Error bounds on the dipole moment μ_z of 2-phenylpyridine

2-Phenylpyridine, C₁₁H₉N, has the SMILES c1ccc(-c2ccccn2)cc1, whose order numbers its heavy atoms. It is held planar, with these (y, z) in Å: C1 (−0.12, 3.50), C2 (−1.31, 2.76), C3 (−1.27, 1.37), C4 (−0.04, 0.68), C5 (−0.04, −0.81), C6 (1.15, −1.57), C7 (1.07, −2.96), C8 (−0.18, −3.57), C9 (−1.31, −2.74), N10 (−1.25, −1.41), C11 (1.14, 1.44), C12 (1.10, 2.83). Hydrogens lie on the outer bisectors, with C–H = 1.09 Å. Ĥ is the Coulomb Hamiltonian of 8 of its 12 valence π electrons (74 electrons in all are frozen) in 8 orbitals: π₃² π₄² π₅² π₆² of Hartree–Fock (RHF) in 6-31G, and the lowest 4 of the 6 virtual π combinations closest to the STO-3G space. Its rounded integrals define a finite-basis problem, not the continuum one. Energies are in mEh, with totals counted from E(RHF) = −476.065 Eh. The Fock levels are π₃ −391 (27% on C7), π₄ −374 (25% on C6), π₅ −333 (27% on C2), π₆ −299 (18% each on C1 and C4), π₇ 162 (20% on C5), π₈ 206 (31% on C9), π₉ 241 and π₁₀ 276 (21% on C1). Percentages are uncertified weights of orbitals on atoms and, below, of vectors in excitations i → a of the RHF determinant (only the largest are listed).

ψ is the lowest of 1764 ¹A′ states (in Cs), and A is the dipole moment μ_z, Σqz over all charges q, about the centre of nuclear charge (in D). Operators are projected on these states. Atomic orbitals are the valence STO-3G functions, projected on all valence π orbitals, inactive ones included, and Löwdin-orthogonalized. Enclose ⟨A⟩ in ψ from the means E, a and standard deviations σ, Δ of Ĥ, A in trial states φ: configuration interaction truncated by excitation rank. A sharp floor under the second level may be used. Bounds are rounded outwards. Widths are taken from the printed bounds; other table entries, intermediate steps and diagnostics use unrounded values.

As an exception, ratios quoted in the text come from the printed numbers. Bounds on sin θ and the margin after ± are rounded up, and the worst-case cos θ down.

The one-electron matrix of A has the rounded eigenvalues −13.7, −13.5, −7, −6.5, 6.2, 7.4, 13.2, 14, and the frozen electrons add −1.5. Filling the unrounded ones from either end with 4 pairs gives A₋ = −83 ≤ A ≤ A₊ = 81. Shell by shell, RHF gives −1.475 (frozen electrons) + 2×6.832 (π₃) + 2×4.880 (π₄) − 2×10.193 (π₅) − 2×1.369 (π₆) ≈ −1.18. The determinant's Δ² = 2×5.28² (π₆ → π₇) + 2×3.29² (π₅ → π₉) + 2×2.54² (π₄ → π₈) + 2×1.94² (π₃ → π₈) + 2×1.29² (π₃ → π₁₀) + 2×0.924² (π₄ → π₁₀) + … ≈ 10.3², and its σ² = 237² is 12% π₅² → π₉², 6.9% π₃ π₄ → π₇ π₈ and 6.6% π₄² → π₈². The second ¹A′ level (49% π₆ → π₇), rounded down, is β = 240. A verified Cholesky factorization of Ĥ − β plus a rank-one term proves that only ψ lies below it (this step needs the whole matrix, and is not timed below).

Write ψ = φ cos θ + χ sin θ, with χ ⊥ φ. Any admixture of levels above β adds to the spread of φ's energy, so (Temple, Eckart) tan θ ≤ σ/(β − E), which for CISD is 82.29/(240 + 68.1): at worst, sin θ = 0.2581 and cos θ = 0.9661. If B ⪰ 0 has mean b in φ, Cauchy–Schwarz gives ⟨B⟩ ≥ ⟨ψ|B|φ⟩²/b ≥ (b cos θ − Δ sin θ)²/b for a positive bracket (Weinhold). Here a = −1.3 and Δ = 8.841. For B = A + 83 the bracket is 81.7×0.9661 − 8.841×0.2581 = 76.6, so ⟨A⟩ ≥ −83 + 76.6²/81.7 ≈ −12. For B = 81 − A the bracket is 82.3×0.9661 − 8.841×0.2581 = 77.2, so ⟨A⟩ ≤ 81 − 77.2²/82.3 ≈ 9. Without Δ, the bound a ± (A₊ − A₋) sin θ = −1.3 ± 42.4 is 4.0 times as wide.

The same steps for each trial state, with the milliseconds taken to find it, give:
φ | dimension | ms | E | σ | a | Δ | sin θ ≤ | lower | upper
RHF | 1 | <0.1 | 0.0 | 237 | −1.2 | 10.3 | 0.703 | −52 | 49
CISD | 153 | 1 | −68.1 | 82.3 | −1.3 | 8.84 | 0.259 | −12 | 9
CISDT | 569 | 14 | −68.3 | 80.7 | −1.3 | 8.83 | 0.254 | −11 | 9
CISDTQ | 1195 | 140 | −72.9 | 16.8 | −1.3 | 8.64 | 0.0537 | −2.5 | −0.1
CISDTQ5 | 1611 | 360 | −72.9 | 16.0 | −1.3 | 8.64 | 0.0511 | −2.4 | −0.1
CISDTQ56 | 1747 | 430 | −73.1 | 1.81 | −1.26 | 8.63 | 0.00578 | −1.37 | −1.15

Every interval contains the RHF value, −1.176, so the direction of the correlation shift is not decided. ⟨A⟩ is negative, as CISDTQ is the first to prove. The width at CISDTQ56 is 2.6 times 0.0854, the distance from RHF's −1.1758 to the uncertified true −1.2612.

Diagonalization (uncertified) gives E₀ = −73.06 and ⟨A⟩ = −1.261, and locates the slack. For some of the trial states, the table compares the bound on sin θ that an exact E₀ would allow with the true value, and then shows what the error χ is made of and how much it changes ⟨A⟩:
φ | E − E₀ | Eckart's √((E − E₀)/(β − E₀)) | true sin θ | χ | unsigned cosine of χ and (A − a)φ | linear term, sin 2θ ⟨χ, Aφ⟩ | ⟨A⟩ − a
CISD | 4.9 | 0.13 | 0.065 | 83% quadruples | 0.0098 | −0.011 | −0.011
CISDT | 4.7 | 0.13 | 0.063 | 88% quadruples | 0.0059 | −0.0065 | −0.0069
CISDTQ | 0.13 | 0.021 | 0.0083 | 83% 6-fold excitations | 0.0020 | −0.00028 | −0.00028
CISDTQ5 | 0.12 | 0.020 | 0.0078 | 95% 6-fold excitations | 0.0016 | −0.00021 | −0.00022
CISDTQ56 | 0.0012 | 0.0020 | 0.00064 | 83% 8-fold excitations | 0.00024 | −2.7×10⁻⁶ | −2.7×10⁻⁶

At CISDT, the bound on sin θ is 4.0 times the truth: it allows for an error only 313 above E₀, while the root-mean-square excitation is 1290. For CISDT, (A − a)φ is 92% singles and χ mainly quadruples, and taking the two as parallel overstates the linear term 170-fold.

With CISDTQ56's sin θ ≤ 0.00578, other observables are bounded too:
observable | range | RHF | a | Δ | lower | upper
occupation of π₇, the number of electrons in that orbital | [0, 2] | 0 | 0.0595 | 0.283 | 0.0563 | 0.0629
C11–C12 π bond order, ½(u†v + v†u) summed over spin, for their atomic p_x orbitals u and v | [−0.36, 1] | 0.6678 | 0.6502 | 0.336 | 0.6463 | 0.6542